Charge transfer with three strictly correlated electrons on 6 sites of a triangular lattice

A finite lattice model has three electrons, at most one per site. Along two unit vectors at 60°, the sites are A (1,0), B (2,0), C (0,1), D (1,1), E (2,2), F (0,3):

   A B
  C D
       E
    F

The softened Coulomb pair energy 120/√(r² + 1) is rounded to w = 85, 60, 54, 42 at squared distances r² = 1, 3, 4, 7. For 0 ≤ x ≤ 0.9 the mean occupations are ρ = A 0.5, B 0.6, C 0.6, D 1 − x, E 0.1 + x, F 0.2. A plan is a mixture of configurations (lists of occupied sites) with these means, and V(x) is the least mean repulsion of any plan.

The pair energies are
   B  C  D  E  F
A 85 85 85 42 42
B    60 85 54 42
C       85 42 54
D          60 60
E             60

Lower bounds. For a potential u on the sites, let c be the least of repulsion minus summed u over the 20 configurations. Averaging over a plan gives V(x) ≥ c + Σ u_i ρ_i(x), a line of slope u_E − u_D. Each u below is optimal at the stated x, and a configuration that attains c is in brackets.
1. At x = 0, u = (93, 68, 68, 93, 0, 0) has c = 230 − 229 = 1 (ABC) and Σuρ = 221.1 − 93x, so V ≥ 222.1 − 93x.
2. At x = 0.9, u = (50, 37, 25, 43, 12, 0) has c = 181 − 99 = 82 (ABE) and Σuρ = 106.4 − 31x, so V ≥ 188.4 − 31x.
3. Lines 1 and 2 cross at x ≈ 0.54, where u = (69, 56, 56, 74, 0, 0) has c = 169 − 125 = 44 (ABF) and Σuρ = 175.7 − 74x, so V ≥ 219.7 − 74x.
4. Lines 1 and 3 cross at x ≈ 0.13, where u = (79, 61, 61, 79, 0, 0) has c = 230 − 201 = 29 (ABC) and Σuρ = 191.7 − 79x, so V ≥ 220.7 − 79x.
5. Lines 2 and 3 cross at x ≈ 0.73, where u = (38, 25, 25, 43, 0, 0) has c = 169 − 63 = 106 (ABF) and Σuρ = 92 − 43x, so V ≥ 198 − 43x.

Upper bounds. At both ends, and wherever the highest line changes, a plan attains it:
x = 0: 0.5 BCD + 0.2 ADF + 0.1 ABD + 0.1 ACD + 0.1 ADE costs 0.5·230 + 0.2·187 + 0.1·255 + 0.1·255 + 0.1·187 = 222.1.
Lines 1 and 4, x = 1.4/14 = 0.1: 0.5 BCD + 0.2 ADE + 0.2 ADF + 0.1 ABC costs 0.5·230 + 0.2·187 + 0.2·187 + 0.1·230 = 212.8.
Lines 4 and 3, x = 1/5 = 0.2: 0.5 BCD + 0.2 ADE + 0.1 ABF + 0.1 ACE + 0.1 ADF costs 0.5·230 + 0.2·187 + 0.1·169 + 0.1·169 + 0.1·187 = 204.9.
Lines 3 and 5, x = 21.7/31 = 0.7: 0.5 BCE + 0.2 ADE + 0.1 ABF + 0.1 ACE + 0.1 ADF costs 0.5·156 + 0.2·187 + 0.1·169 + 0.1·169 + 0.1·187 = 167.9.
Lines 5 and 2, x = 9.6/12 = 0.8: 0.5 BCE + 0.2 ADE + 0.1 ABF + 0.1 ACE + 0.1 AEF costs 0.5·156 + 0.2·187 + 0.1·169 + 0.1·169 + 0.1·144 = 163.6.
x = 0.9: 0.5 BCE + 0.2 AEF + 0.1 ABE + 0.1 ACE + 0.1 ADE costs 0.5·156 + 0.2·144 + 0.1·181 + 0.1·169 + 0.1·187 = 160.5.
Mixing neighbouring plans attains it in between, so V is exact throughout. Its greatest sag below its end-to-end chord is 6.29, and relative to that the largest gap was 126% with 2 lines and 14% with 3 or 4.

At a kink two potentials are optimal, so their difference stops a combination of counts n from fluctuating:
x | slope | in every optimal plan
0.1 | −93 → −79 | 2n(EF) + n(BC) = 2
0.2 | −79 → −74 | n(EF) − n(A) = 0
0.7 | −74 → −43 | n(EF) = 1
0.8 | −43 → −31 | n(ABE) = 2
For any bias b between −74 and −43, V(x) − bx is least at x = 0.7.